Testing a 2-RDM bound against second-order perturbation theory: 6 electrons in 6 orbitals of cyclopropanone with its C3–C4 bond stretched to 2.10 Å

Cyclopropanone (C₃H₄O, SMILES O=C1CC1, with its heavy atoms numbered from the left), with its C3–C4 bond stretched from 1.54 to 2.10 Å. Bond lengths in Å: C2–C3, C2–C4 1.47; C3–H6, C4–H8 1.07. We keep 6 electrons in 6 localized RHF/cc-pVDZ orbitals, and freeze the other 24. Filled in the mean field: 1 = σ(C4–H8), 2 = σ(C3–H6), 3 = σ(C2–C3–C4). Empty: 4 = σ*(C3–C4), 5 = σ*(C3–H6), 6 = σ*(C4–H8).

H = Σ h_pq E_pq + ½ Σ (pq|rs)(E_pq E_rs − δ_qr E_ps), where E_pq = a_p†a_q + b_p†b_q, and a and b annihilate up and down electrons. Our bounds are for this finite model, defined by these rounded integrals, with h_pq = h_qp, (pq|rs) = (qp|rs) = (rs|pq) and all others zero. Repulsion integrals under 8 were replaced by their mean field. All energies are in millihartree.
h11 = −2494, h22 = −2475, h33 = −2200, h44 = −2025, h55 = −1550, h66 = −1557, h12 = 12, h13 = −67, h14 = 65, h15 = −10, h16 = −140, h23 = −53, h24 = −60, h25 = −166, h34 = −19, h35 = −22, h36 = −9, h45 = −21, h46 = −2, h56 = −5
(11|11) = 705, (11|22) = 188, (11|33) = 348, (11|44) = 378, (11|55) = 188, (11|66) = 644, (22|22) = 705, (22|33) = 340, (22|44) = 371, (22|55) = 642, (22|66) = 184, (33|33) = 424, (33|44) = 429, (33|55) = 332, (33|66) = 338, (44|44) = 474, (44|55) = 364, (44|66) = 370, (55|55) = 641, (55|66) = 184, (66|66) = 644
(13|13) = 18, (14|14) = 23, (16|16) = 152, (23|23) = 17, (24|24) = 25, (25|25) = 151, (34|34) = 138, (35|35) = 10, (36|36) = 10, (45|45) = 18, (46|46) = 17
(11|13) = 13, (11|14) = −12, (11|15) = 10, (11|16) = 9, (11|24) = 14, (11|25) = 23, (11|34) = −118, (22|14) = −11, (22|16) = 14, (22|25) = 9, (22|34) = 128, (22|35) = 11, (33|13) = 12, (33|14) = −16, (33|16) = 57, (33|23) = 13, (33|24) = 16, (33|25) = 60, (33|36) = 9, (33|46) = −9, (44|13) = 10, (44|14) = −13, (44|16) = 75, (44|24) = 11, (44|25) = 78, (44|36) = 8, (55|14) = −10, (55|16) = 13, (55|25) = −9, (55|34) = 123, (55|35) = 10, (66|13) = 11, (66|14) = −10, (66|15) = 9, (66|16) = −10, (66|24) = 13, (66|25) = 22, (66|34) = −116
(13|14) = −19, (13|36) = 11, (13|46) = −14, (14|36) = −13, (14|46) = 17, (16|34) = −43, (23|24) = 20, (23|35) = 10, (23|45) = 14, (24|35) = 12, (24|45) = 18, (25|34) = 39, (35|45) = 12, (36|46) = −13

To see why a bound on the energy E of the lowest singlet is loose, we weaken the correlation. Let F = Σ ε_p n_p, where ε is the diagonal of the Fock matrix, and replace H by F + λ(H − F). Does the bound get the energy right to second order in λ, and which conditions make it do so? The variational 2-RDM (two-electron reduced density matrix) lower bound, or bootstrap, is a semidefinite program. Its unknowns are the one- and two-body moments (expectation values), and it minimizes ⟨H⟩ under conditions that the true state meets. The moments that it finds, the minimizer, need not be those of any state. They can be taken real, and averaged over spin rotations. We start with the sum rules ⟨N⟩ = 6, ⟨E_pq N⟩ = 6⟨E_pq⟩ and ⟨S²⟩ = 0, and with ⟨O†O⟩ ≥ 0 for every O that removes two electrons (the P condition), adds two (Q) or moves one (G). At each step we try further conditions, shortlist them by their results, and from that list keep the cheapest that gains at least half as much as the best, as λ → 0 when we aim at weak coupling and otherwise at λ = 1.

For orbital 1, say, α1 = a1†a1, β1 = b1†b1, α1′ = 1 − α1, n1 = E11, m1 = 2 − n1, S1 is its spin, and z1, s1 and d1 project on zero, single and double occupation. A configuration lists the number of electrons in each orbital. The upper bound comes from a trial state, here the lowest singlet eigenvector, at −9131.247. Its main configurations, with their weights rounded down, are 222000 93.9%, 220200 4.1%, 022002 0.66%, 202020 0.66%, 121101 0.21%, 211110 0.17%. Numbers are computed in floating point unless they are called proved. Proved bounds are rounded outwards. Unproved energies and gains can be off by 1 in their last digit, as we round them so that they add up. Working uses the printed numbers, an expectation value given without working uses the unrounded moments, and a 0 may be a small number rounded.

The ε_p = h_pp + Σ_i [2(pp|ii) − (pi|pi)], summed over filled i, are −735, −731, −435, 145, 613 and 613. The mean-field determinant has ⟨H⟩ = −9070.
Second-order perturbation theory lowers the energy by λ² times the sum over excitations of a squared matrix element divided by the rise in F. That is 138²/1160 ≈ 16.42 for 33→44, 152²/2696 ≈ 8.57 for 11→66, 151²/2688 ≈ 8.48 for 22→55, 4(13² − (−13)·(−43) + 43²)/1928 ≈ 3.03 for 13→46, 4(12² − 12·39 + 39²)/1924 ≈ 2.49 for 23→45, 25²/1752 ≈ 0.36 for 22→44, 23²/1760 ≈ 0.30 for 11→44 and 0.10 for the rest, which add up to 39.75.

At λ = 1, ½ and ¼, the lowest singlet's energy less the determinant's, divided by λ², is −61.247, −47.994 and −43.447. The gaps that P, Q and G leave, divided by λ², are 3.445, 2.193 and 1.823. Their limit as λ → 0 comes from another semidefinite program, for the first- and second-order changes in the moments, and is 1.535. It isn't zero, so P, Q and G get even the second-order energy wrong.

Step 1. We aim at weak coupling, and look at λ = ¼, with the lowest eigenvector there as the trial state. We show a few of the moments, rounded, in units of 10⁻⁶. We mostly pick ones that differ a lot from the trial state's, or that a test below depends on.
moment | meaning | trial state | minimizer
d4 | σ*(C3–C4) doubly occupied | 1135 | 1201
z2 | σ(C3–H6) empty | 247 | 277
m1m2 | holes in σ(C4–H8) times holes in σ(C3–H6) | 0 | 604
m2n6 | holes in σ(C3–H6) times electrons in σ*(C4–H8) | 0 | 574
S2·S4 | spin correlation of σ(C3–H6) and σ*(C3–C4) | 19 | 21
S3·S4 | spin correlation of σ(C2–C3–C4) and σ*(C3–C4) | −121 | −108
E61² | a pair from σ(C4–H8) to σ*(C4–H8) | −30677 | −32120
Against the trial state, the minimizer changes the terms of H that move no electrons by +0.119. Among the others, it saves most on moving a pair from σ(C4–H8) to σ*(C4–H8) (−0.055), then a pair from σ(C3–H6) to σ*(C3–H6) (−0.053), then a pair from σ(C2–C3–C4) to σ*(C3–C4) (−0.051).
With K = n4 + n5 + n6 electrons excited, ⟨K(K − 1)⟩/⟨K⟩ would be 1 for double excitations alone. It is 1.00 in the trial state and 1.55 in the minimizer, whose excitations come in larger bunches.

To leading order, a double excitation's probability is the square of its amplitude, the moment that moves two electrons from given filled to given empty spin orbitals. So the sum of those squares, divided by half the number of excited electrons, should be at most 1 to that order. It is 0.999 in the trial state and 1.044 in the minimizer, which gets more amplitude than it pays for in excited electrons.

To find the numbered tests, we scan thousands of simple inequalities at the minimizer, and pick a few that it breaks, favouring short ones with a large estimated gain.

(1) W = 3 S2·S5 − S2·S4 vanishes unless σ(C3–H6) has an unpaired electron. If only orbital 5 has one too, W ≥ −9/4, and if only 4 has, W ≥ −¼. If both have, W is ½ in the quartet and −½ ± ½√13 in the doublets. So, rounding down, W ≥ −(19/8) s2.
⟨(19/8) s2 + 3 S2·S5 − S2·S4⟩ = (19/8)(51) + 3(−48) − 21 ≈ −44, which is impossible. The trial state gives 24.2. Mixing in 44/68.2 ≈ 65% of the trial state would repair it, so alone it can close at most that much of the gap.

(2) An odd number of electrons in σ(C2–C3–C4) leaves a net spin. With Y = m3 − 1 and T = S3 + 2 S4, Y + 2Tz is odd, so its square is at least 1, and averaging over rotations gives 3Y² + 4T² ≥ 3.
⟨Y²⟩ = ⟨1 − m3 + 2 z3⟩ = 1000000 − 2510 + 2(1161) = 999812
⟨T²⟩ = ⟨¾ s3 + 3 s4 + 4 S3·S4⟩ = ¾(188) + 3(116) + 4(−108) = 57
⟨3Y² + 4T² − 3⟩ = 3(999812) + 4(57) − 3000000 = −336, which is impossible. The trial state gives 373. So alone it can close at most 336/709 ≈ 47% of the gap.

Erdahl's T1 condition is ⟨O†O + OO†⟩ ≥ 0 for any sum O of products of three annihilators. The three-body terms cancel. T2 is like T1, but for products of a creator followed by two annihilators. T2′ extends T2 by letting each of its two squares add its own single annihilators, on any of the same orbitals, to O. Three sets in braces give the orbitals for each of O's three factors. Doublet or quartet limits O to that spin. We can ask that a few orbitals have a positive reduced density matrix, with only the electron numbers and spins that the other orbitals can complete. Its higher moments are new unknowns, shared with any other condition on those orbitals.
A condition's cost is its number of Lagrange multipliers: one for an equation or inequality, and r(r + 1)/2 for each spin block with r rows, which makes 2034 for P, Q and G.
Several candidates are chosen in advance, with each factor on all the filled or all the empty orbitals. They include two blocks of T2′ that we already expect, together, to get the second order right. To search for good orbitals for another condition, we estimate the gains of many choices at the λ that we look at, solve with up to three of the most promising, and list the best at that λ. Other candidates may just take the orbitals of a numbered test. In all we solve with 20 conditions, and list 13.
condition | cost | gap/λ² at 1 | at ½ | at ¼ | as λ → 0
(1) alone | 1 | 3.445 | 2.123 | 1.744 | 1.471
(2) alone | 1 | 3.445 | 2.145 | 1.754 | 1.467
quartet T1 | 210 | 3.419 | 2.175 | 1.811 | 1.527
T1 on {1,2,3}{1,2,3}{4,5,6} | 423 | 1.332 | 0.280 | 0.148 | 0.135
T2 on {4,5,6}†{1,2,3}{1,2,3} | 423 | 3.445 | 2.193 | 1.823 | 1.535
T2′ on {2,3,5}†{2,4}{2,4,5} | 573 | 2.471 | 1.395 | 1.126 | 0.955
doublet T2 on {1,3,4}†{1,6}{1,3,4,6} | 666 | 2.233 | 1.304 | 1.059 | 0.884
quartet T2 on {1,3,4,6}†{1,4,5,6}{3,4,5,6} | 820 | 2.022 | 1.103 | 0.867 | 0.710
T2′ on {1,2,3}†{4,5,6}{4,5,6} | 825 | 2.003 | 0.664 | 0.353 | 0.171
T2′ on {4,5,6}†{1,2,3}{1,2,3} | 825 | 2.014 | 0.855 | 0.524 | 0.301
density matrix of {1,3,4,6} | 860 | 1.931 | 1.108 | 0.879 | 0.729
T2′ on {1,2,3}†{4,5,6}{4,5,6} plus T2′ on {4,5,6}†{1,2,3}{1,2,3} | 1650 | 1.690 | 0.499 | 0.199 | 0.000
T2 on {1,2,3}†{1,2,3}{4,5,6} | 1863 | 1.476 | 0.390 | 0.214 | 0.138
The cheapest that gets the second order right, to these digits, is T2′ on {1,2,3}†{4,5,6}{4,5,6} plus T2′ on {4,5,6}†{1,2,3}{1,2,3}. We keep T1 on {1,2,3}{1,2,3}{4,5,6}.

Step 2. We aim at weak coupling, and look at λ = ¼, with the lowest eigenvector there as the trial state.
moment | meaning | trial state | minimizer
z2 | σ(C3–H6) empty | 247 | 252
m1m2 | holes in σ(C4–H8) times holes in σ(C3–H6) | 0 | 112
m2n6 | holes in σ(C3–H6) times electrons in σ*(C4–H8) | 0 | 102
E42² | a pair from σ(C3–H6) to σ*(C3–C4) | −7222 | −8416
E13E43 | electrons from σ(C2–C3–C4) to σ(C4–H8) and from σ(C2–C3–C4) to σ*(C3–C4) | 20 | 196

The ratio of squared amplitudes to excited pairs is now 1.001.

(3) W = 3 S2·S5 − 5 S2·S4 vanishes unless σ(C3–H6) has an unpaired electron. If only orbital 5 has one too, W ≥ −9/4, and if only 4 has, W ≥ −5/4. If both have, W is −½ in the quartet and −3 or 4 in the doublets. So W ≥ −3 s2.
⟨3 s2 + 3 S2·S5 − 5 S2·S4⟩ = 3(83) + 3(−56) − 5(22) = −29, which is impossible. The trial state gives 1.2.

(4) This tests the amplitude for moving two electrons from σ(C2–C3–C4) to σ(C4–H8) and σ*(C3–C4) with the T2 operators u = b1†a1a3, v = b6†a3a6 and w = b3†a1a4, writing (u,v) for ⟨u†v + vu†⟩.
(u,u) = ⟨α1β1′α3 + α1′β1α3′⟩ = ⟨½ m1 − z1 + ⅔ S1·S3⟩ = ½(603) − 251 + ⅔(−30) = 30.5
(v,v) = ⟨α3α6β6′ + α3′α6′β6⟩ = ⟨½ n6 − d6 + ⅔ S3·S6⟩ = ½(579) − 236 + ⅔(19) ≈ 66
(w,w) = ⟨α1β3′α4 + α1′β3α4′⟩ = ⟨½ m1 − ¼ m1m3 − ¼ m1n4 + ¼ m3n4 + ⅓ S1·S3 + ⅓ S1·S4 + ⅓ S3·S4⟩ = ½(603) − ¼(153) − ¼(245) + ¼(4645) + ⅓(−30) + ⅓(16) + ⅓(−123) ≈ 1318
(u,v) = ⟨a1†b6†b1a6⟩ = ⟨−⅔ S1·S6⟩ = −⅔(−67) ≈ 45
(u,w) = ⟨−a4†b1†b3a3⟩ = ⟨−½ E13E43⟩ = −½(196) = −98
(v,w) = 0
For O = 18u − 12v + w, (O,O) = 324(30.5) + 144(66) + 1318 − 432(45) + 36(−98) − 24(0) = −2264, which is impossible. The trial state gives 1021.

We solve with 11 conditions, and list 9.
condition | cost | gap/λ² at 1 | at ½ | at ¼ | as λ → 0
(3) alone | 1 | 1.332 | 0.280 | 0.146 | 0.132
(4) with any coefficients | 6 | 1.331 | 0.272 | 0.135 | 0.114
quartet T1 | 210 | 1.197 | 0.274 | 0.147 | 0.135
quartet T2 on {1,2,3,4}†{1,4,5,6}{3,4,5,6} | 820 | 1.045 | 0.214 | 0.106 | 0.097
T2′ on {1,2,3}†{4,5,6}{4,5,6} | 825 | 1.277 | 0.229 | 0.087 | 0.043
T2′ on {4,5,6}†{1,2,3}{1,2,3} | 825 | 1.181 | 0.230 | 0.092 | 0.038
T2′ on {1,4,6}†{1,6}{1,3,4} | 981 | 1.008 | 0.215 | 0.108 | 0.100
T2′ on {1,2,3}†{4,5,6}{4,5,6} plus T2′ on {4,5,6}†{1,2,3}{1,2,3} | 1650 | 1.136 | 0.215 | 0.073 | 0.000
T2 on {4,5,6}†{1,2,3}{4,5,6} | 1863 | 1.089 | 0.240 | 0.129 | 0.114
The cheapest that gets the second order right, to these digits, is T2′ on {1,2,3}†{4,5,6}{4,5,6} plus T2′ on {4,5,6}†{1,2,3}{1,2,3}. We keep T2′ on {4,5,6}†{1,2,3}{1,2,3}.

Step 3. We aim at full strength, and look at λ = 1. The unit is now 10⁻⁴.
moment | meaning | trial state | minimizer
m1m2 | holes in σ(C4–H8) times holes in σ(C3–H6) | 3 | 111
m2n4 | holes in σ(C3–H6) times electrons in σ*(C3–C4) | 47 | 106
n5n6 | electrons in σ*(C3–H6) times electrons in σ*(C4–H8) | 3 | 116
E41E63 | electrons from σ(C4–H8) to σ*(C3–C4) and from σ(C2–C3–C4) to σ*(C4–H8) | 175 | 248
E62E46 | electrons from σ(C3–H6) to σ*(C4–H8) and from σ*(C4–H8) to σ*(C3–C4) | 0 | −41
Against the trial state, the minimizer changes the terms of H that move no electrons by +2.47. Among the others, it saves most on moving two electrons from σ(C4–H8) and σ(C2–C3–C4) to σ*(C3–C4) and σ*(C4–H8) (−0.78), then two electrons from σ(C3–H6) and σ(C2–C3–C4) to σ*(C3–C4) and σ*(C3–H6) (−0.76), then a pair from σ(C2–C3–C4) to σ*(C3–C4) (−0.40).
⟨K(K − 1)⟩/⟨K⟩ is 1.35, against 1.05 in the trial state.

(5) This tests the amplitude for moving an electron from σ(C2–C3–C4) to σ*(C3–C4) with the T1 operators u = b2a4a5, v = a2b3a5 and w = a2a4b5.
(u,u) = ⟨β2α4α5 + β2′α4′α5′⟩ = ⟨½ m2 − ¼ m2n4 − ¼ m2n5 + ¼ n4n5 − ⅓ S2·S4 − ⅓ S2·S5 + ⅓ S4·S5⟩ = 1
(v,v) = ⟨α2β3α5 + α2′β3′α5′⟩ = ⟨½ n5 + ¼ m2m3 − ¼ m2n5 − ¼ m3n5 − ⅓ S2·S3 + ⅓ S2·S5 − ⅓ S3·S5⟩ = 8
(w,w) = ⟨α2α4β5 + α2′α4′β5′⟩ = ⟨½ m2 − ¼ m2n4 − ¼ m2n5 + ¼ n4n5 + ⅓ S2·S4 − ⅓ S2·S5 − ⅓ S4·S5⟩ = 12
(u,v) = ⟨−a4†b2†b3a2⟩ = ⟨⅙ E43m2 − ⅓ E42E23⟩ = 9
(u,w) = ⟨−a2†b5†b2a5⟩ = ⟨⅔ S2·S5⟩ = −5
(v,w) = ⟨−a4†b5†b3a5⟩ = ⟨−⅙ E43n5 − ⅓ E53E45⟩ = 3
For O = 2u − v + w, (O,O) = 4(1) + 8 + 12 − 4(9) + 4(−5) − 2(3) = −38, which is impossible. The trial state gives 5.7.

(6) This tests the amplitude for moving an electron from σ(C2–C3–C4) to σ*(C3–C4) with the T2 operators u = E36a1, v = E41a6 and w = E26a1.
(u,u) = ⟨m1 − ½ m1m3 − ½ m1n6 + ½ m3n6 − 2 S3·S6⟩ = 178 − ½(75) − ½(315) + ½(74) − 2(4) = 12
(v,v) = ⟨n6 + ½ m1n4 − ½ m1n6 − ½ n4n6 − 2 S1·S4⟩ = 171 + ½(89) − ½(315) − ½(69) − 2(7) = 9.5
(w,w) = ⟨m1 − ½ m1m2 − ½ m1n6 + ½ m2n6 − 2 S2·S6⟩ = 178 − ½(111) − ½(315) + ½(110) − 2(−2) = 24
(u,v) = ⟨−½ E41E13 − ½ E63E46⟩ = −½(21) − ½(8) = −14.5
(u,w) = ⟨½ E32m1 + E62E36⟩ = ½(16) + (−7) = 1
(v,w) = ⟨−½ E41E12 − ½ E62E46⟩ = −½(14) − ½(−41) = 13.5
For O = 2u + 2v − w, (O,O) = 4(12) + 4(9.5) + 24 + 8(−14.5) − 4(1) − 4(13.5) = −64, which is impossible. The trial state gives 69.

Braces limit O to some orbitals. Three-positivity is ⟨O†O⟩ ≥ 0 for every O with terms of degree one and three, with the three-body moments as new unknowns.
We solve with 12 conditions, and list 7.
condition | cost | gap/λ² at 1 | at ½ | at ¼ | as λ → 0
(5) alone | 1 | 1.091 | 0.220 | 0.089 | 0.038
(6) with any coefficients | 6 | 1.161 | 0.230 | 0.092 | 0.038
T1 on {1,2,3,4,5} | 875 | 0.649 | 0.132 | 0.058 | 0.036
three-positivity on {2,4,5} | 1094 | 1.051 | 0.196 | 0.080 | 0.037
T2 on {4,5,6}†{1,2,3}{4,5,6} | 1863 | 0.997 | 0.203 | 0.082 | 0.038
T2 on {1,2,3}†{1,2,3}{4,5,6} | 1863 | 1.093 | 0.212 | 0.070 | 0.014
T2 on {2,3,4,5}†{2,4}{1,2,3,5} | 2236 | 0.847 | 0.184 | 0.074 | 0.036
The tightest as λ → 0 is T2 on {1,2,3}†{1,2,3}{4,5,6}, but at λ = 1 it is T1 on {1,2,3,4,5}. We keep T1 on {1,2,3,4,5}.

Step 4. We aim at full strength, and look at λ = 1.
moment | meaning | trial state | minimizer
z1 | σ(C4–H8) empty | 72 | 75
m1m2 | holes in σ(C4–H8) times holes in σ(C3–H6) | 3 | 116
m1n5 | holes in σ(C4–H8) times electrons in σ*(C3–H6) | 3 | 114
m3n4 | holes in σ(C2–C3–C4) times electrons in σ*(C3–C4) | 1732 | 1768
E61E43 | electrons from σ(C4–H8) to σ*(C4–H8) and from σ(C2–C3–C4) to σ*(C3–C4) | 705 | 766
Against the trial state, the minimizer changes the terms of H that move no electrons by +1.34. Among the others, it saves most on moving two electrons from σ(C4–H8) and σ(C2–C3–C4) to σ*(C3–C4) and σ*(C4–H8) (−0.66), then two electrons from σ(C3–H6) and σ(C2–C3–C4) to σ*(C3–C4) and σ*(C3–H6) (−0.34), then a pair from σ(C2–C3–C4) to σ*(C3–C4) (−0.28).
⟨K(K − 1)⟩/⟨K⟩ is 1.30, against 1.05 in the trial state.

(7) The spin of σ(C4–H8) can't pair fully with σ(C2–C3–C4) and σ*(C4–H8) at once. They have spin j ≤ 1, and its product with a spin ½ is at least −(j + 1)/2. So S1·(S3 + S6) ≥ −s1.
⟨s1 + S1·S3 + S1·S6⟩ = 23.4 + (−16) + (−8.8) = −1.4, which is impossible. The trial state gives 1.42.

(8) This tests the amplitude for moving an electron from σ(C2–C3–C4) to σ*(C3–C4) with the T1 operators u = a1a3b6, v = a1b4a6 and w = a3a4b4.
(u,u) = ⟨α1α3β6 + α1′α3′β6′⟩ = ⟨½ n6 + ¼ m1m3 − ¼ m1n6 − ¼ m3n6 + ⅓ S1·S3 − ⅓ S1·S6 − ⅓ S3·S6⟩ = ½(170) + ¼(67) − ¼(314) − ¼(65) + ⅓(−16) − ⅓(−9) − ⅓(4) ≈ 3.3
(v,v) = ⟨α1β4α6 + α1′β4′α6′⟩ = ⟨½ m1 − ¼ m1n4 − ¼ m1n6 + ¼ n4n6 − ⅓ S1·S4 + ⅓ S1·S6 − ⅓ S4·S6⟩ = ½(173) − ¼(77) − ¼(314) + ¼(65) − ⅓(7) + ⅓(−9) − ⅓(−13) = 4
(w,w) = ⟨α3α4β4 + α3′α4′β4′⟩ = ⟨½ m3 + d4 − ½ m3n4⟩ = ½(902) + 443 − ½(1768) = 10
(u,v) = ⟨−a6†b4†b6a3⟩ = ⟨−⅙ E43n6 − ⅓ E63E46⟩ = −⅙(−1) − ⅓(−21) ≈ 7.2
(u,w) = ⟨−a4†b4†b6a1⟩ = ⟨−½ E41E46⟩ = −½(−13) = 6.5
(v,w) = ⟨−a1†a6†a4a3⟩ = ⟨−⅙ E13E64 + ⅙ E63E14⟩ = −⅙(20) + ⅙(−3) ≈ −3.8
For O = u − v − w, (O,O) = 3.3 + 4 + 10 − 2(7.2) − 2(6.5) + 2(−3.8) = −17.7, which is impossible. The trial state gives 7. So alone it can close at most 17.7/24.7 ≈ 72% of the gap.

We solve with 10 conditions, and list 8.
condition | cost | gap/λ² at 1 | at ½ | at ¼ | as λ → 0
(8) alone | 1 | 0.619 | 0.128 | 0.058 | 0.036
density matrix of {1,3,6} | 105 | 0.554 | 0.107 | 0.038 | 0.016
T1 on {1,2,3}{4,5,6}{4,5,6} | 423 | 0.543 | 0.116 | 0.048 | 0.027
T2 on {1,3,4,6}†{1,6}{1,4,6} | 606 | 0.402 | 0.076 | 0.026 | 0.012
T2′ on {1,2,3}†{4,5,6}{4,5,6} | 825 | 0.595 | 0.118 | 0.041 | 0.000
T2′ on {1,4,6}†{1,3,4,6}{1,3,4,6} | 1767 | 0.345 | 0.055 | 0.015 | 0.005
T2 on {1,2,3}†{1,2,3}{4,5,6} | 1863 | 0.545 | 0.115 | 0.042 | 0.013
quartet T2 | 4095 | 0.307 | 0.051 | 0.011 | 0.001
The cheapest that gets the second order right, to these digits, is T2′ on {1,2,3}†{4,5,6}{4,5,6}. We keep T2 on {1,3,4,6}†{1,6}{1,4,6}.

At λ = 1 the gap is now 0.402, and the error in the second-order energy has gone from 1.535 to 0.012. Leaving out each addition in turn would lose 0.023, 0.036, 0.526 and 0.247 at λ = 1. For comparison, P, Q and G would leave 0.366 with all of T1 at a cost of 2695, or 0.037 with all of T2′ at a cost of 30201.

For the conditions that we kept, the Lagrange multipliers write H as a constant plus terms with nonnegative expectation values (a sum-of-squares certificate, too long to print). Rounding them and the trial state, checking in exact arithmetic and rounding the result outwards proves −9131.650 ≤ E ≤ −9131.247.
Evaluating the certificate in the trial state shows where the remaining gap is, rounded so as to add up: 0.005 in P, 0.023 in Q, 0.255 in G, 0.014 in T1 on {1,2,3}{1,2,3}{4,5,6}, 0.023 in T2′ on {4,5,6}†{1,2,3}{1,2,3}, 0.047 in T1 on {1,2,3,4,5} and 0.035 in T2 on {1,3,4,6}†{1,6}{1,4,6}.